Four electrons in a row of four wells, in one dimension

Four electrons (ħ = m = 1) move in the continuum on the whole line, in the potential v(x) = −4.5/cosh²(x + 3.75) − 4.5/cosh²(x + 1.25) − 4/cosh²(x − 1.25) − 4.5/cosh²(x − 3.75). They have the softened Coulomb repulsion w(r) = 2/√(r² + 1). E is the lowest singlet, and E′ the lowest triplet.

Bounds, including those on v, orbital energies and Onsager's cost, are rounded outwards (lower ones down, upper ones up). Gaps and the percentage recovered come from the printed numbers.

Cutting the line at ±8 with Neumann conditions can only lower E, and v ≥ −0.004 outside. With one, two, three or four electrons out there, their repulsion dropped and the rest bounded as below, the energy is at least −9.038 − 0.004 = −9.042, −6.725 − 2 × 0.004 = −6.733, −3.658 − 3 × 0.004 = −3.670 or −4 × 0.004 = −0.016. So a lower bound for |x| < 8 holds on the whole line, up to −9.042.

Inside the cuts, orbitals 1 to 4 have energies of at least −3.658, −3.458, −3.391, −3.143. Dropping w gives E ≥ −2 × 3.658 − 2 × 3.458 = −14.232.

Onsager: w is positive definite, so the four electrons with countercharges 1.1, 0.9, 0.7 and 1.2 at −3.75, −1.25, 1.25 and 3.75 have energy ≥ 0, self-terms included. In place of their repulsion, v gains 1.1w(|x + 3.75|) + 0.9w(|x + 1.25|) + 0.7w(|x − 1.25|) + 1.2w(|x − 3.75|), at a cost of ½(4 + 1.1² + 0.9² + 0.7² + 1.2²)w(0) + 2.46w(2.5) + 1.85w(5) + 1.32w(7.5) ≤ 10.852. The new levels inside the cuts give E ≥ −2 × 0.242 − 2 × 0.108 − 10.852 = −11.552, recovering 69% of w's effect (about 3.90).

A preliminary trial state gives E ≤ −10.32. Bazley's inequality w ≥ P[P(w + c)⁻¹P]⁻¹P − c holds for any projection P and shift c > 0. If P keeps the orbital products with energy under the cutoff −10.32 + 6c, all others stay at or above −10.32, and a finite matrix gives the bound. Projected singly, the pairs in the orbitals (1,1,2,2), even or odd under exchange, would trade means for harmonic means:
pair | number | ⟨w⟩ | 1/⟨1/(w + 0.02)⟩ − 0.02
(1,1) even | 1 | 1.397 | 1.181
(1,2) odd | 3 | 0.487 − 0.031 ≈ 0.456 | 0.409
(1,2) even | 1 | 0.487 + 0.031 ≈ 0.518 | 0.429
(2,2) even | 1 | 1.339 | 0.925
First order is about −14.232 + 1.397 + 3 × 0.456 + 0.518 + 1.339 ≈ −9.610. The cutoff −10.2 keeps 168 singlets and gives −10.335. The best trial state's main configurations in the first eight orbitals have these uncertified weights.
orbitals | energy | in that matrix's lowest state | in the best trial state
(1,1,2,2) | −2 × 3.658 − 2 × 3.458 = −14.232 | 0.3605 | 0.3560
(1,2,2,3) | −3.658 − 2 × 3.458 − 3.391 = −13.965 | 0.2694 | 0.2627
(1,2,3,4) | −3.658 − 3.458 − 3.391 − 3.143 = −13.650 | 0.0710 | 0.0745
(2,2,3,3) | −2 × 3.458 − 2 × 3.391 = −13.698 | 0.0642 | 0.0632
(1,3,4,4) | −3.658 − 3.391 − 2 × 3.143 = −13.335 | 0.0338 | 0.0345
(1,1,2,4) | −2 × 3.658 − 3.458 − 3.143 = −13.917 | 0.0303 | 0.0325
(1,1,4,4) | −2 × 3.658 − 2 × 3.143 = −13.602 | 0.0262 | 0.0270
all others | – | 0.1446 | 0.1496

Rayleigh–Ritz with walls at ±8 gives upper bounds, and gaps are relative to w's effect, 3.90.
c | cutoff | Neumann states | lower | upper | gap | time
0.02 | −10.2 | 168 | −10.3343 | −10.3268 | 0.19% | 80 ms
0.3 | −8.52 | 426 | −10.3300 | −10.3283 | 0.044% | 0.19 s
0.7 | −6.12 | 1245 | −10.32894 | −10.32858 | 0.0092% | 0.87 s
With fewer states, Neumann cuts at ±4 give −11.170 inside but only −17.216 outside, and walls there give −8.088. Neumann cuts at ±6 give −10.333 inside and −9.236 outside, and walls there give −10.325. Altogether −10.32894 ≤ E ≤ −10.32858.

The same method encloses the other states.
state | bound without w (inside the cuts) | main orbitals and weight | lower | upper | minus E
lowest triplet | −14.165 | (1,2,2,3), 57% | −10.28760 | −10.28725 | [0.04098, 0.04169]
lowest quintet | −13.650 | (1,2,3,4), 97% | −10.183946 | −10.183899 | [0.144634, 0.145041]
The ratio of the quintet's excitation energy to the triplet's lies in [3.469, 3.540].

Other repulsions give:
w | E | E′ − E
0.2/√(r² + 1) | [−13.78177, −13.78168] | [0.05727, 0.05758]
0.5/√(r² + 1) | [−13.14959, −13.14895] | [0.06408, 0.06534]
1/√(r² + 1) | [−12.16684, −12.16604] | [0.06704, 0.06944]
3/√(r² + 1) | [−8.5796, −8.5784] | [0.0252, 0.0281]